Bounds on the charge gap of an eight-dot piece of the square lattice in the extended Hubbard model

The dots, with one orbital each, lie on a square grid:

 1   2   3   4
         5   6   7
             8

The eight nearest-neighbour bonds are 1–2–3–4, 5–6–7, 3–5, 4–6 and 6–8. The Hamiltonian is H = −t Σ hᵢⱼ + U Σ nᵢ↑nᵢ↓ + Σ Vᵢⱼnᵢnⱼ, where hᵢⱼ = Σσ (c†ᵢσ cⱼσ + h.c.) hops along a bond. Here t = 1 and U = 12, so energies are in units of t. The last sum has each pair of dots once. At r spacings apart, Vᵢⱼ is 2/r rounded to 0.01.

E(N) is the lowest energy of this finite lattice model with N electrons and any spin. We bound Δ = E(9) + E(7) − 2E(8).

Bounds are rounded outwards (lower ones down, upper ones up). Differences and percentages come from the printed numbers.

The one-electron levels are ±2.3761, ±1.4142, ±0.5952 and 0 (twice), so eight free electrons leave an open shell, with two in the two orbitals at 0. The interaction alone is least for occupations such as 11111011, 11111111 and 21111111, with 7, 8 and 9 electrons.

energy | N = 7 | N = 8 | N = 9 | second difference
free electrons | −8.7710 | −8.7710 | −8.7710 | 0.0000
least interaction energy | 24.77 | 35.7 | 53.93 | 7.3
best determinant found (upper bounds) | 22.607 | 34.078 | 52.159 | 6.610
Lanczos vector (upper bounds) | 22.072 | 33.626 | 51.814 | 6.634

The Lanczos vectors have spins 1/2, 1 and 3/2. To prove Δ > 0, lower bounds on E(7) and E(9) must add up to more than 2×(33.626) = 67.252. For each N we minimize ⟨H⟩ over moments for which ⟨A†B⟩ is a positive semidefinite matrix and ⟨A†(Σnᵢ − N)⟩ = 0, and verify the dual solution in interval arithmetic. For N = 7 and 9 every multiplet has a member with total Sᶻ = ½, so that is fixed too. Rung 0 draws A and B from 1, cᵢσ, nᵢ, nᵢ↑nᵢ↓, cᵢ↑cᵢ↓ and the spins Sᵢ, and each later rung adds a family, all together with adjoints, spin-rotated images and i ↔ j.

rung | added | most moments | seconds | E(7) ≥ | E(8) ≥ | E(9) ≥ | Δ ≥ | Δ ≤
0 | – | 388 | 0.3 | 16.579 | 26.929 | 46.215 | −4.458 | 20.028
1 | nᵢ↓cᵢ↑ on the 8 dots | 556 | 0.4 | 20.267 | 32.703 | 50.445 | 3.460 | 8.480
2 | c†c and cc on all 28 pairs (the D, Q and G conditions) | 3496 | 52 | 21.339 | 33.275 | 51.367 | 5.454 | 7.336
3 | Sᶻᵢcⱼ↑ + S⁻ᵢcⱼ↓ on the 8 bonds | 3888 | 50 | 21.471 | 33.523 | 51.552 | 5.771 | 6.840

Rung 1 is the first to prove Δ > 0. By the last, eight electrons are favoured over both 7 and 9 for every chemical potential between 33.626 − 21.471 = 12.155 and 51.552 − 33.626 = 17.926. The last brackets on the three energies are 0.601, 0.103 and 0.262 wide, which makes that on Δ 1.069 wide, or 16% of the trial states' |Δ|.

Rung 1 gives these bounds when it is told less about the sector.

rung 1 with | E(7) ≥ | E(8) ≥ | E(9) ≥ | Δ ≥ | Δ ≤
no condition on Sᶻ | 20.233 | 32.703 | 50.399 | 3.380 | 8.480
only ⟨Σnᵢ⟩ = N | 20.215 | 32.697 | 50.398 | 3.361 | 8.492

These are some of the last rung's uncertified moments, with the trial states' in brackets.

moment | N = 7 | N = 8 | N = 9
⟨n₁⟩ | 1.005 (1.012) | 1.022 (1.019) | 1.675 (1.866)
⟨n₂⟩ | 0.942 (0.974) | 0.992 (0.988) | 1.127 (1.115)
⟨n₃⟩ | 0.772 (0.849) | 0.989 (0.991) | 1.019 (1.007)
⟨n₄⟩ | 0.875 (0.922) | 1.006 (1.006) | 1.035 (1.011)
⟨n₅⟩ | 0.811 (0.801) | 0.999 (1.001) | 1.016 (1.003)
⟨n₆⟩ | 0.649 (0.503) | 0.960 (0.964) | 0.996 (0.964)
⟨n₇⟩ | 0.974 (0.970) | 1.017 (1.016) | 1.071 (1.018)
Σ⟨nᵢ↑nᵢ↓⟩ | 0.111 (0.117) | 0.215 (0.200) | 1.165 (1.164)

Around other electron numbers, rung 2 gives:

N | E(N) ≥ | E(N) ≤ | Δ ≥ | trial Δ | Δ ≤
4 | 1.335 | 1.473 | – | – | –
5 | 5.968 | 6.200 | 1.270 | 1.650 | 2.114
6 | 12.335 | 12.577 | 2.153 | 3.118 | 3.602
7 | 21.339 | 22.072 | 1.466 | 2.059 | 3.525
8 | 33.275 | 33.626 | 5.454 | 6.634 | 7.336
9 | 51.367 | 51.814 | 1.003 | 1.761 | 2.655
10 | 71.356 | 71.763 | 1.292 | 2.089 | 2.903
11 | 93.451 | 93.801 | 1.111 | 1.778 | 2.478
12 | 117.357 | 117.617 | – | – | –